Beyond T2 with three-electron density matrices: bromosilylene (HSiBr) with Si–Br at 2.7 Å, (8e, 7o)

The model geometry is Cs, with these bond lengths in Å: Si–Br 2.25; Si–H 1.54. Angle: H–Si–Br 94°. From there Si–Br is set to 2.7 Å, the pieces moving rigidly. H is the Coulomb Hamiltonian of 8 electrons in the 7 natural orbitals of a ¹A′ CASSCF/cc-pVDZ solution, with 21 inner orbitals (16 a′, 5 a″) kept full. This finite model is defined by its integrals in double precision, and its lower bounds say nothing about the continuum.

Orbitals (Cs labels; main atomic weights):
1 (a″): Br 4pπ
2 (a′): σ(Si–H); H 1s 47%, Si 3s 28%
3 (a′): σ(Si–Br); Br 4p 66%, Si 3p 22%
4 (a′): on Si; Si 3s 55%, Si 3p 36%
5 (a″): Si 3pπ
6 (a′): σ*(Si–Br); Si 3p 65%, Br 4p 25%
7 (a′): σ*(Si–H); Si 3p 45%, H 1s 44%

The determinant Φ with occupations |2222000⟩ lies at −2861.8667 hartree. E is H's lowest singlet eigenvalue, in millihartree (mEh) from there, and −E will be called the correlation energy. How much of the gap that the two-electron conditions leave do the four three-electron conditions close, and which of them matter?

Energy bounds are rounded outwards (lower ones down, upper ones up). The gaps and percentages that follow come from the printed numbers.

⟨H⟩ is linear in the one- and two-electron density matrices (the moments), so its minimum under conditions that every state obeys is a lower bound, here certified in interval arithmetic. The minimizing moments are called the optimum. With annihilators a, occupations n = a†a and their total N, ⟨B†B⟩ ≥ 0 for any linear combination B of monomials aa (D), a†a† (Q) or a†a (G). For aaa (T1) or a†aa (T2), the three-electron terms cancel in ⟨B†B + BB†⟩ ≥ 0. The moments are spin-invariant, and obey the sum rules ⟨X(N − 8)⟩ = ⟨XS_z⟩ = 0 for X = 1 or a†a.

Full CI (260 ¹A′ functions) gives a state Ψ with the leading weights |2222000⟩ 0.926, |2220200⟩ 0.033, |2202020⟩ 0.012, |2022002⟩ 0.0064, |1212110⟩ 0.0034, |2220020⟩ 0.0029. Ψ proves E ≤ −53.8738 and is numerically exact, so a lower bound's gap to that is its own slack. With two-electron moments alone:
conditions | E ≥ | gap | gap over −E | seconds
DQG | −59.34 | 5.4662 | 10% | 0.1
DQG+T1 | −55.433 | 1.5592 | 2.9% | 0.3
DQG+T1+T2 | −53.9436 | 0.0698 | 0.13% | 1.8

T1 and T2 each ask only that a sum of two squares be positive. With three-electron moments as further unknowns, each square can be held positive alone: ⟨B†B⟩ ≥ 0 for B of type aaa (D3) and a†a†a† (Q3), which add up to T1, and a†aa (E3) and a†a†a (F3), which add up to T2. The sum rules, now also with X = a†a†aa, tie the 56 electron triples to the 28 pairs. The unknowns grow from 365 to 3,903, and the new conditions are matrices of these sizes, by spatial symmetry.
operators | a′ | a″
D3, Q3, spin 1/2 | 60 | 52
D3, Q3, spin 3/2 | 15 | 20
E3, F3, spin 1/2 | 185 | 158
E3, F3, spin 3/2 | 75 | 72

Each line below adds some of them to DQG+T1+T2. An eigenvalue is the least value of a condition's mean square over B with coefficients of norm 1, and the last column has those below −10⁻⁵ of the conditions left out, at the optimum found. That optimum is uncertified. Its three-electron moments do not enter ⟨H⟩ and need not be unique, so one violated inequality can sometimes be mended at no cost, even where the whole condition cannot.
added | E ≥ | gap over −E | share of the DQG+T1+T2 gap closed | seconds | eigenvalues
D3 and Q3 | −53.9419 | 0.13% | 2.4% | 37 | E3 −0.0011, F3 −0.00099
E3 | −53.9135 | 0.074% | 43% | 44 | Q3 −0.00032, F3 −0.00054
F3 | −53.8915 | 0.033% | 75% | 42 | D3 −0.00016, E3 −0.00022
E3 and F3 | −53.8772 | 0.0063% | 95% | 48 | –
all four | −53.8769 | 0.0058% | 96% | 50 | –

With D3 and Q3, the optimum violates E3, for example on orbitals 3 [σ(Si–Br)], 5 [Si 3pπ] and 6 [σ*(Si–Br)]. Take B₁ = a†₆↓a₅↑a₃↑, B₂ = a†₆↓a₆↑a₅↑ and B₃ = a†₃↓a₆↑a₅↑.
rounded mean of | Ψ | optimum
B₁†B₁ = n₃↑n₅↑(1−n₆↓) = n₃↑n₅↑ − n₃↑n₅↑n₆↓ | 0.03545 | 0.03567
B₂†B₂ = n₅↑n₆↑(1−n₆↓) | 0.00119 | 0.00105
B₃†B₃ = (1−n₃↓)n₅↑n₆↑ | 0.00094 | 0.00086
B₁†B₂ = −n₅↑(1−n₆↓)a†₃↑a₆↑ | 0.00011 | 0.00007
B₁†B₃ = n₅↑a†₃↑a†₃↓a₆↓a₆↑ | −0.00453 | −0.00495
B₂†B₃ = −n₅↑n₆↑a†₃↓a₆↓ | −0.00053 | −0.00054
For B = B₁ + 3B₂ + 6B₃, the last column gives ⟨B†B⟩ = 0.03567 + 9×0.00105 + 36×0.00086 + 6×0.00007 − 12×0.00495 − 36×0.00054 = −0.00234, against 0.00722 in Ψ. T2 lets this pass, because the optimum's ⟨BB†⟩ is about 32, which makes up for it. Imposing this 3×3 block alone gains next to nothing.

With E3, the optimum violates F3, for example on orbitals 1 [Br 4pπ], 3 [σ(Si–Br)], 5 [Si 3pπ] and 6 [σ*(Si–Br)]. Take B₁ = a†₅↑a†₆↑a₁↓, B₂ = a†₅↑a†₆↑a₅↓ and B₃ = a†₁↑a†₃↑a₁↓.
rounded mean of | Ψ | optimum
B₁†B₁ = n₁↓(1−n₅↑)(1−n₆↑) = n₁↓ − n₁↓n₅↑ − n₁↓n₆↑ + n₁↓n₅↑n₆↑ | 0.937978 | 0.937807
B₂†B₂ = (1−n₅↑)n₅↓(1−n₆↑) | 0.001139 | 0.001132
B₃†B₃ = (1−n₁↑)n₁↓(1−n₃↑) | 0.001008 | 0.000994
B₁†B₂ = (1−n₅↑)(1−n₆↑)a†₁↓a₅↓ | −0.002621 | −0.002807
B₁†B₃ = n₁↓a†₁↑a†₃↑a₆↑a₅↑ | −0.026292 | −0.026370
B₂†B₃ = a†₅↓a₆↑a₅↑a†₁↑a†₃↑a₁↓ = a†₁↑a†₃↑a†₅↓a₆↑a₅↑a₁↓ | 0.000615 | 0.000631
For B = B₁ − 16B₂ + 34B₃, the last column gives ⟨B†B⟩ = 0.937807 + 256×0.001132 + 1156×0.000994 + 32×0.002807 − 68×0.026370 − 1088×0.000631 = −0.013201, against 0.021706 in Ψ. T2 lets this pass, because the optimum's ⟨BB†⟩ is about 3.0, which makes up for it. Imposing this 3×3 block alone gains next to nothing.

The optima can be compared with Ψ. In this selection, n with no arrow counts both spins, and S is an orbital's spin.
rounded mean of | Ψ | all four | DQG+T1+T2 | DQG
n₁ | 1.993 | 1.993 | 1.993 | 1.988
n₂ | 1.979 | 1.979 | 1.979 | 1.975
n₃ | 1.961 | 1.961 | 1.961 | 1.956
n₄ | 1.915 | 1.915 | 1.915 | 1.903
n₅ | 0.079 | 0.079 | 0.080 | 0.095
n₆ | 0.047 | 0.047 | 0.047 | 0.055
n₇ | 0.025 | 0.025 | 0.025 | 0.028
a†₅↑a†₅↓a₄↓a₄↑ | −0.179 | −0.179 | −0.180 | −0.192
a†₆↑a†₆↓a₃↓a₃↑ | −0.113 | −0.113 | −0.113 | −0.116
a†₇↑a†₇↓a₂↓a₂↑ | −0.082 | −0.082 | −0.082 | −0.089
S₁·S₅ | −0.004 | −0.004 | −0.004 | −0.007

So −53.8769 ≤ E ≤ −53.8738. The three-electron conditions divide the gap by about 0.0698/0.0031 = 23, for 28 times the run time.